Spectral gap of a quantum graph with eleven vertices and 19 wires

The wires are AD, BD, CE, CH, CI, DH, EF, EG, EH, GJ, GK, HI, IJ, JK of length 1; AB, AF, BC, DG, FK of length 2. The Hamiltonian is −d²/dx², with ψ continuous and outgoing slopes that add up to zero at each vertex, so λ₁ = 0. Bound the gap λ₂. How far does it fall when a wire is cut at its midpoint?

Bounds are rounded outwards (lower ones down, upper ones up). Percentages and ratios come from the printed bounds.

No single cut disconnects the graph, so rearrangement compares it with a ring of the same length 24: λ₂ ≥ π²/144 ≥ 0.0685.

From above, take ψ linear on each wire, with A = 10, B = 11, C = 0, D = 7, E = −3, F = −3, G = −7, H = 0, I = −4, J = −9, K = −10.

wire | ℓ | ∫ψ′² | ∫ψ | ∫ψ²
AB | 2 | 1/2 | 21 | 662/3
AD | 1 | 9 | 17/2 | 73
AF | 2 | 169/2 | 7 | 158/3
BC | 2 | 121/2 | 11 | 242/3
BD | 1 | 16 | 9 | 247/3
CE | 1 | 9 | −3/2 | 3
CH | 1 | 0 | 0 | 0
CI | 1 | 16 | −2 | 16/3
DG | 2 | 98 | 0 | 98/3
DH | 1 | 49 | 7/2 | 49/3
EF | 1 | 0 | −3 | 9
EG | 1 | 16 | −5 | 79/3
EH | 1 | 9 | −3/2 | 3
FK | 2 | 49/2 | −13 | 278/3
GJ | 1 | 4 | −8 | 193/3
GK | 1 | 9 | −17/2 | 73
HI | 1 | 16 | −2 | 16/3
IJ | 1 | 25 | −13/2 | 133/3
JK | 1 | 1 | −19/2 | 271/3
all | 24 | 447 | −1/2 | 975

With its mean removed, λ₂ ≤ 447/(975 − (−1/2)²/24) = 42912/93599 ≤ 0.4585.

On all such functions, ∫ψ′² − 0.45∫ψ² has the diagonal (1.25, 1.25, 2.75, 2.75, 3.4, 1.25, 2.75, 3.4, 2.55, 2.55, 1.9) and the off-diagonals −1.075 for ℓ = 1 and −0.65 for ℓ = 2. Of its pivots 1.25, 0.912, 2.29, −1.70, 3.07, 1.54, 2.71, 3.60, 1.69, 1.51, 0.072, one is negative, so these functions' gap exceeds 0.45. The rest of a general ψ vanishes at the vertices, adds its energy without a cross term, and costs at least π²/4. By Cauchy–Schwarz, 1/λ₂ ≤ 1/0.45 + 4/π², so λ₂ ≥ 0.3805. Dividing the wires into equal elements, the same two arguments give:

length | nodes | lower | upper | width/upper | time
1 | 16 | 0.416 | 0.435 | 4.4% | 3 ms
1/2 | 40 | 0.4192 | 0.4238 | 1.1% | 3 ms
1/4 | 88 | 0.4198 | 0.4210 | 0.29% | 8 ms
1/8 | 184 | 0.42000 | 0.42029 | 0.069% | 30 ms

On a wire of length ℓ, a solution of energy k² is fixed by its end values, which allows an exact count. The number of levels below k² is Σ⌊kℓ/π⌋ plus the number of negative Gaussian pivots of the vertex matrix with diagonal Σ cot kℓ and off-diagonals −1/sin kℓ.

Here every kℓ is below π, so only the pivots count.

k | pivots, A to K | count
0.64811 | 1.88, 1.31, 3.42, −3.46, 4.76, 2.22, 4.11, 5.33, 2.55, 2.30, 0.00012 | 1
0.64812 | 1.88, 1.31, 3.42, −3.46, 4.76, 2.22, 4.11, 5.33, 2.55, 2.30, −0.00011 | 2

The count alone gives 0.420046 ≤ λ₂ ≤ 0.420060, and its lower bound is 6.1 times the first one.

A cut only removes a constraint, so it cannot raise λ₂. The same count is repeated for each wire.

cut | trial ψ at its vertices | new λ₂ ≥ | new λ₂ ≤ | change of midpoint
DG | 7, −7 | 0.28542 | 0.28543 | −32%
AF | 10, −3 | 0.25437 | 0.25438 | −39%
BC | 11, 0 | 0.28768 | 0.28769 | −32%
DH | 7, 0 | 0.30040 | 0.30041 | −28%
FK | −3, −10 | 0.32725 | 0.32726 | −22%
IJ | −4, −9 | 0.31202 | 0.31203 | −26%
BD | 11, 7 | 0.34914 | 0.34915 | −17%
CI | 0, −4 | 0.38667 | 0.38668 | −7.9%
EG | −3, −7 | 0.36762 | 0.36763 | −12%
HI | 0, −4 | 0.38978 | 0.38979 | −7.2%
AD | 10, 7 | 0.34088 | 0.34089 | −19%
CE | 0, −3 | 0.39037 | 0.39038 | −7.1%
EH | −3, 0 | 0.39804 | 0.39805 | −5.2%
GK | −7, −10 | 0.39239 | 0.39240 | −6.6%
GJ | −7, −9 | 0.41183 | 0.41184 | −2.0%
AB | 10, 11 | 0.41589 | 0.41590 | −0.99%
JK | −9, −10 | 0.41262 | 0.41263 | −1.8%
CH | 0, 0 | 0.42003 | 0.42004 | −0.004%
EF | −3, −3 | 0.32993 | 0.32994 | −21%

Among these, the largest fall is 39%, for AF.